Two qubits, and one mode with transverse coupling

With Pauli matrices X, Y, Z and an untruncated oscillator a, in units of a's quantum,
H = 0.5(Z₁ + Z₂) + a†a + 0.8(X₁ + X₂)(a + a†).
Bound the ground energy E from below, by sums of squares and by constraints on the ground state's moments.

Bounds are rounded outwards (lower ones down, upper ones up). Gaps and percentages come from the printed numbers, unless stated otherwise.

H is real and commutes with Z₁Z₂(−1)^(a†a) and the relabelling (2 → 1, 1 → 2). A Ritz state with up to 16 quanta gives E ≤ −2.67148, which is S ≈ 1.67 below the uncoupled level at −1.000. Dropping the square A†A with A = 0.8(X₁ + X₂) + a leaves −1.28 + 0.5(Z₁ + Z₂) − 1.28X₁X₂, so E ≥ −2.9044, a gap of 0.14 S.

Any other squares A†A may be dropped too, if what remains acts on the qubits alone. Letting A combine a, a† and qubit operators of the same symmetry gives −2.7200, closing 79% of that gap. Further terms in A, the best pair first, with the runners-up in brackets:
X₁X₂a and X₁X₂a†: −2.6791, 97% closed (in their place, the pair with Z₁Z₂a would reach about −2.7010 and that with Y₁Y₂a −2.7023).

Pruned and rounded, such a certificate is H = R + Σ Qᵢⱼvᵢ†vⱼ, with Q positive semidefinite and given by its lower triangle:
v = (X₁ + X₂, X₁Z₂ + Z₁X₂, a, a†, X₁X₂a, X₁X₂a†),
Q = [0.644; 0.139, 0.031; 0.4, 0.087, 0.25; −0.4, −0.087, −0.249, 0.25; 0.4, 0.087, 0.249, −0.249, 0.25; 0.4, 0.087, 0.249, −0.249, 0.249, 0.25].
Expanding reproduces H's terms with oscillators, here up to adjoints and relabelling:
X₁a: 0.4 − 0.4 + 0.4 + 0.4 = 0.8
a†a: 0.25 + 0.25 + 0.25 + 0.25 = 1
iY₁a: 0.087 − 0.087 = 0
X₁Z₂a: 0.087 − 0.087 = 0
a²: −0.249 + 0.249 = 0
X₁X₂a²: 0.249 − 0.249 = 0
X₁X₂a†a: 2·0.249 − 2·0.249 = 0
What remains is R = −1.85 + 0.222(Z₁ + Z₂) − 0.79X₁X₂ − 0.062Y₁Y₂, whose lowest eigenvalue gives E ≥ −2.703. This short version closes 86% of the first gap.

Allowing every A that is linear in the oscillator is the same as minimizing ⟨H⟩ over moments of degree 2 with all ⟨A†A⟩ ≥ 0, and gives −2.6781. An eigenstate also has ⟨[H, O]⟩ = 0, which that optimum violates. Of the most violated cases, these four gain most, with shares from unrounded bounds:
[H, X₁Z₂a] = −0.8Z₂ − 0.8iX₁Y₂ − X₁Z₂a + iY₁Z₂a − 1.6i(X₁Y₂a² + X₁Y₂a†a) has the mean −0.20. Imposed alone, it closes 28% of what is left.
[H, iY₁a] = −0.8Z₁ − 0.8iY₁X₂ + X₁a − iY₁a − 1.6(Z₁a² + Z₁a†a) has the mean 0.20. Imposed alone, it closes 9.0% of what is left.
[H, X₁X₂a²] = −1.6(X₁a + X₂a) − 2X₁X₂a² + i(X₁Y₂a² + Y₁X₂a²) has the mean 0.17. Imposed alone, it closes 7.8% of what is left.
[H, X₁a] = −0.8 − 0.8X₁X₂ − X₁a + iY₁a has the mean −0.0038. Imposed alone, it closes under 1% of what is left.
A ground state has ⟨O†[H, O]⟩ ≥ 0 as well, since O cannot lower its energy. One case limits the fourth moment:
O = a²: ⟨1.6(X₁a†²a + X₂a†²a) + 2a†²a²⟩ ≤ 0.

In the table O runs over the products whose commutator fits the degree, and ⟨Oᵢ†[H, Oⱼ]⟩ is a positive matrix.
constraints | moments | lower bound | gap/S | time
degree 2: squares | 19 | −2.6781 | 0.0040 | 9 ms
and [H, O] | 19 | −2.6737 | 0.0013 | 10 ms
and O†[H, O] | 19 | −2.6727 | 7.3e-4 | 20 ms
degree 4: squares alone | 44 | −2.6781 | 0.0040 | 30 ms
and O†[H, O] for O = a² | 44 | −2.6751 | 0.0022 | 30 ms
and [H, O] | 44 | −2.67244 | 5.7e-4 | 30 ms
and O†[H, O] | 44 | −2.67173* | 1.5e-4 | 90 ms
*Proved, but the solver was too inaccurate to tell whether these constraints give more.
Squares of degree 4 alone gain nothing, as their quartic terms cannot cancel. The solver's residuals are bounded with the ground state's ‖aᵏψ‖ ≤ 1.6ᵏ, which follows from taking those powers for O. Maximizing ⟨H⟩ under the last row's constraints gives E ≤ −2.6682 with no trial state.

With ⟨H⟩ held below the Ritz bound, the sixth row encloses these moments of the equal mixture of ground states:
moment | first row's optimum (uncertified) | proved
⟨Z₁⟩ | −0.236 | [−0.24, −0.22]
⟨X₁a⟩ | −1.512 | [−1.52, −1.49]
⟨a²⟩ | 2.420 | [2.39, 2.43]
⟨a†a⟩ | 2.397 | [2.35, 2.40]